Building the Kantorovich potential of five electrons on 11 sites of a body-centred cubic lattice

A finite lattice model has five electrons, at most one per site. With coordinates in units of 1/√3, the sites are A (2,2,0), B (1,1,1), C (3,1,1), D (2,0,2), E (0,2,2), F (2,2,2), G (1,1,3), H (3,1,3), J (3,3,3), K (2,0,4), L (3,1,5). The softened Coulomb pair energy 300/√(r² + 4) is rounded to w = 134, 130, 116, 108, 106, 98, 93, 92, 83 at squared distances r² = 1, 4/3, 8/3, 11/3, 4, 16/3, 19/3, 20/3, 9. The mean occupations are ρ = A 0.8, B 0.5, C 0.7, D 0.3, E 0.3, F 0.2, G 0.4, H 0.2, J 0.2, K 0.6, L 0.8. A plan is a mixture of configurations (lists of occupied sites) with these means, and V is the least mean repulsion of any plan. No quantum state with these occupations has less.

The pair energies are
    B   C   D   E   F   G   H   J   K   L
A 134 134 116 116 130 108 108 108  92  83
B     130 134 134 134 130 116 106 108  92
C         134 108 134 116 130 116 108  98
D             116 130 134 134 108 130 108
E                 130 134 108 108 106  93
F                     134 134 134 116 108
G                         130 116 134 116
H                             130 134 130
J                                 108 116
K                                     134

Given any potential u on the sites, call a configuration's repulsion minus its sum of u its net energy. If c is the lowest of the 462 net energies, averaging gives V ≥ c + Σ u_i ρ_i. Start from the Hartree potential Σ_{j≠i} w_ij ρ_j, rounded: u = A 464, B 540, C 510, D 581, E 531, F 606, G 562, H 597, J 542, K 506, L 439. The lowest is DEFHJ, with c = 1232 − 581 − 531 − 606 − 597 − 542 = −1625, so V ≥ −1625 + 2560.4 = 935.4.

If every lowest configuration has at most k electrons in a set S, but ρ(S) > k, raising u on S by δ gains δ(ρ(S) − k), until a fuller configuration ties. Each step scans many sets for an S with a large gain. It lists the configurations that are lowest, then one that ties with them soonest and its present net energy. A site written twice counts double, and is raised by 2δ.
1. S = ACL has ρ = 2.3 but gets none from DEFHJ. CDEHJ has 1 there, at 1192 − 510 − 581 − 531 − 597 − 542 = −1569, so δ = 56. Now u = (520, 540, 566, 581, 531, 606, 562, 597, 542, 506, 495), c = −1625, V ≥ 1064.2.
2. S = ABCK has ρ = 2.6 but gets at most 1 from CDEHJ, DEFHJ. ACEHL has 2 there, at 1108 − 520 − 566 − 531 − 597 − 495 = −1601, so δ = 24. Now u = (544, 564, 590, 581, 531, 606, 562, 597, 542, 530, 495), c = −1649, V ≥ 1102.6.
3. S = ABGKL has ρ = 3.1 but gets at most 2 from ACEHL, CDEHJ. ABFHL has 3 there, at 1169 − 544 − 564 − 606 − 597 − 495 = −1637, so δ = 12. Now u = (556, 576, 590, 581, 531, 606, 574, 597, 542, 542, 507), c = −1673, V ≥ 1115.8.
4. S = BDEGKL has ρ = 2.9 but gets 2 from ABFHL, ACEHL. ABGHL has 3 there, at 1147 − 556 − 576 − 574 − 597 − 507 = −1663, so δ = 10. Now u = (556, 586, 590, 591, 541, 606, 584, 597, 542, 552, 517), c = −1693, V ≥ 1124.8.
5. S = EGJKL has ρ = 2.3 but gets at most 2 from ABFHL, ABGHL, ACEHL. ACEKL has 3 there, at 1072 − 556 − 590 − 541 − 552 − 517 = −1684, so δ = 9. Now u = (556, 586, 590, 591, 550, 606, 593, 597, 551, 561, 526), c = −1711, V ≥ 1127.5.
6. S = BDFK has ρ = 1.6 but gets at most 1 from ABGHL, ACEHL, ACEKL, ACGJK. BCFGL has 2 there, at 1192 − 586 − 590 − 606 − 593 − 526 = −1709, so δ = 2. Now u = (556, 588, 590, 593, 550, 608, 593, 597, 551, 563, 526), c = −1713, V ≥ 1128.7.
7. S = D has ρ = 0.3 but gets none from ABGHL, ACEKL, ACGJK, BCFGL, BCFKL, BCGJK. ACDGL has 1 there, at 1147 − 556 − 590 − 593 − 593 − 526 = −1711, so δ = 2. Now u = (556, 588, 590, 595, 550, 608, 593, 597, 551, 563, 526), c = −1713, V ≥ 1129.3.
8. S = ABDK has ρ = 2.2 but gets at most 2 from ABGHL, ACDGL, ACEKL, ACGJK, BCFGL, BCFKL, BCGJK. ABDJK has 4 there, at 1144 − 556 − 588 − 595 − 551 − 563 = −1709, so δ = 4/2 = 2. Now u = (558, 590, 590, 597, 550, 608, 593, 597, 551, 565, 526), c = −1717, V ≥ 1129.7.
9. S = ABCDEEFFGHJ has ρ = 4.1 but gets 4 from ABDJK, ABDJL, ABGHL, ABHJK, ACDGL, ACEKL, ACGJK, BCFKL, BCGJK. ACEHK has 5 there, at 1144 − 558 − 590 − 550 − 597 − 565 = −1716, so δ = 1. Now u = (559, 591, 591, 598, 552, 610, 594, 598, 552, 565, 526), c = −1721, V ≥ 1129.8.

No set is short now, yet the lowest configurations still can't be mixed into ρ. Maximizing over all potentials at once, a linear program, gives u = (560, 592, 591.5, 598.5, 553.5, 611.5, 595, 598, 552.5, 565, 526), c = −1724 and V ≥ 1129.85. Its lowest configurations do yield a plan, which attains that bound:
probability | configuration | repulsion | sum of u
0.25 | ACEKL | 134 + 116 + 92 + 83 + 108 + 108 + 98 + 106 + 93 + 134 = 1072 | 2796
0.15 | ABGHL | 134 + 108 + 108 + 83 + 130 + 116 + 92 + 130 + 116 + 130 = 1147 | 2871
0.15 | ACDGL | 134 + 116 + 108 + 83 + 134 + 116 + 98 + 134 + 108 + 116 = 1147 | 2871
0.15 | BCFKL | 130 + 134 + 108 + 92 + 134 + 108 + 98 + 116 + 108 + 134 = 1162 | 2886
0.1 | ABDJK | 134 + 116 + 108 + 92 + 134 + 106 + 108 + 108 + 130 + 108 = 1144 | 2868
0.05 | ABDJL | 134 + 116 + 108 + 83 + 134 + 106 + 92 + 108 + 108 + 116 = 1105 | 2829
0.05 | ACEHK | 134 + 116 + 108 + 92 + 108 + 130 + 108 + 108 + 106 + 134 = 1144 | 2868
0.05 | ACGJK | 134 + 108 + 108 + 92 + 116 + 116 + 108 + 116 + 134 + 108 = 1140 | 2864
0.05 | BCFGL | 130 + 134 + 130 + 92 + 134 + 116 + 98 + 134 + 108 + 116 = 1192 | 2916
Hence V = 0.25·1072 + 0.15·1147 + 0.15·1147 + 0.15·1162 + 0.1·1144 + 0.05·1105 + 0.05·1144 + 0.05·1140 + 0.05·1192 = 1129.85, which is 150.83 below the mean field, Σ_{i<j} w_ij ρ_i ρ_j = 1280.68. Relative to that 150.83, the gap was 129% initially, 18% after step 2, 1.6% after step 5, 0.36% after step 7 and 0.033% after step 9.